Positive kernels for the spin-½ chain with Ising couplings (1/2)^(r − 1) and a transverse field

Each site n ∈ ℤ has a spin Sₙ of length ½ (ħ = 1), and

H = Σₙ Σᵣ J(r) SˣₙSˣₙ₊ᵣ + Σₙ [−0.5 Sᶻₙ],

with J(r) = (1/2)^(r − 1) for every r ≥ 1. Bound the ground-state energy per site, e, with no cut-off on the range.

Bounds are rounded outwards (lower ones down, upper ones up), and each term of a lower bound, such as the self-energy, is rounded down. Gaps and percentages come from the printed numbers.

For a block of ℓ adjacent spins with total spin T, let Q(ℓ) = (Tˣ)² ≥ 0. Summed over positions, it holds each pair at distance r < ℓ with weight 2(ℓ − r), and each (Sˣₙ)² with weight ℓ. Since J = 1, 1/2, 1/4, 1/8, 1/16, 1/32, … is convex, the numbers a(ℓ) = [J(ℓ − 1) − 2J(ℓ) + J(ℓ + 1)]/2 are positive: a(4) = 1/32, a(5) = 1/64, a(6) = 1/128, a(7) = 1/256, …. Per site, the sum of a(ℓ)Q(ℓ) over ℓ ≥ 4 is ½G(0) (Sˣₙ)² + Σᵣ G(r) SˣₙSˣₙ₊ᵣ, where G equals J for r ≥ 3 and continues inwards along a straight line, G(2) = 3/8, G(1) = 1/2 and G(0) = 5/8. G is called a positive kernel because this operator is nonnegative. Odd blocks have half-integer spin and Q ≥ 1/4, so it is even at least (1/4)[a(5) + a(7) + …] ≥ 0.0052.

Taking that operator out of H leaves J − G = 1/2 at r = 1 and 1/8 at r = 2, the short-range terms, and the self-energy −(5/16) (Sˣₙ)² = −5/64. Apart from that constant, this is the sum of the translates of

K = (1/4) (Sˣ₁Sˣ₂ + Sˣ₂Sˣ₃) + (1/8) Sˣ₁Sˣ₃ − (1/6) (Sᶻ₁ + Sᶻ₂ + Sᶻ₃),

and so at least K's lowest level per site. The sectors of K begin at −0.27064 for even parity of the number of steps down from all spins up and −0.160 for odd. So e ≥ −0.2707 − 0.0782 + 0.0052 = −0.3437.

A matrix-product state of bond dimension 24, with blocks of over 49 spins bounded piecewise by Cauchy–Schwarz, gives e ≤ −0.2967. It has ⟨Q(4)⟩ = 0.55, ⟨Q(5)⟩ = 0.64, ⟨Q(6)⟩ = 0.74, ⟨Q(7)⟩ = 0.84 and ⟨Q(12)⟩ = 1.32. Its Σ a(ℓ)[⟨Q(ℓ)⟩ − min Q(ℓ)] over 4 ≤ ℓ ≤ 49 is 0.035, which is 74% of the gap from −0.2967 down to −0.3437.

Using only blocks with ℓ ≥ 6 gives G(0), …, G(4) ≈ 0.2188, 0.1875, 0.15625, 0.1250, 0.0938, so J − G ≈ 0.8125, 0.3438, 0.1250, 0.0312. Sharing each remaining term unevenly among its copies on five spins gives

K = 0.115 Sˣ₁Sˣ₂ + 0.29125 Sˣ₂Sˣ₃ + 0.29125 Sˣ₃Sˣ₄ + 0.115 Sˣ₄Sˣ₅ + 0.11 Sˣ₁Sˣ₃ + 0.1238 Sˣ₂Sˣ₄ + 0.11 Sˣ₃Sˣ₅ + 0.0625 Sˣ₁Sˣ₄ + 0.0625 Sˣ₂Sˣ₅ + 0.0312 Sˣ₁Sˣ₅ − 0.005 Sᶻ₁ − 0.11 Sᶻ₂ − 0.27 Sᶻ₃ − 0.11 Sᶻ₄ − 0.005 Sᶻ₅.

The sectors of K begin at −0.28464 for even parity and −0.281 for odd. So e ≥ −0.2847 − 0.0274 (self-energy) + 0.0013 (odd blocks) − 0.0001 (rounding of the couplings) = −0.3109.

Below, couplings that fit in a cluster are bounded by minimizing over density matrices with equal left and right marginals. The longer ones are each set to their least value, −0.25 J(r), or absorbed in a kernel that equals J at those distances. It is the straight line, or an optimized one that may hold any squares of weighted sums of 25 adjacent spins and reweight the odd blocks. A gap is the distance to −0.2967 as a fraction of |e| ≈ 0.2967.

spins | ΣJ beyond the cluster | bond by bond | gap | straight line | gap | optimized | gap | its time
3 | 0.50 | −0.447 | 51% | −0.341 | 15% | −0.333 | 12% | 0.09 s
4 | 0.25 | −0.37501 | 26% | −0.320 | 7.9% | −0.318 | 7.2% | 0.09 s
5 | 0.13 | −0.337 | 14% | −0.3107 | 4.7% | −0.309 | 4.1% | 0.1 s
6 | 0.063 | −0.317 | 6.8% | −0.3038 | 2.4% | −0.3028 | 2.1% | 0.2 s
7 | 0.031 | −0.307 | 3.5% | −0.3010 | 1.4% | −0.2999 | 1.1% | 0.8 s

Altogether −0.2999 ≤ e ≤ −0.2967. The lower bound comes from the table's optimized entry for seven spins, by a separate certificate that is not printed. On seven spins the optimized kernel leaves a gap of 0.0032, 3.2 times smaller than the 0.0103 from bounding far bonds one by one. The kernels there, and the uncertified means of SˣₙSˣₙ₊ᵣ, are:

r | J | straight-line G | optimized G | mean with the optimized G | in the trial state
0 | – | 0.070 | 0.044 | – | –
1 | 1.0 | 0.063 | 0.035 | −0.076 | −0.079
2 | 0.50 | 0.055 | 0.025 | 0.005 | 0.007
3 | 0.25 | 0.047 | 0.018 | −0.004 | −0.005
4 | 0.13 | 0.039 | 0.019 | −0.004 | 0.001
5 | 0.063 | 0.031 | 0.021 | 0.005 | −0.001
6 | 0.031 | 0.023 | 0.020 | −0.076 | 0.0001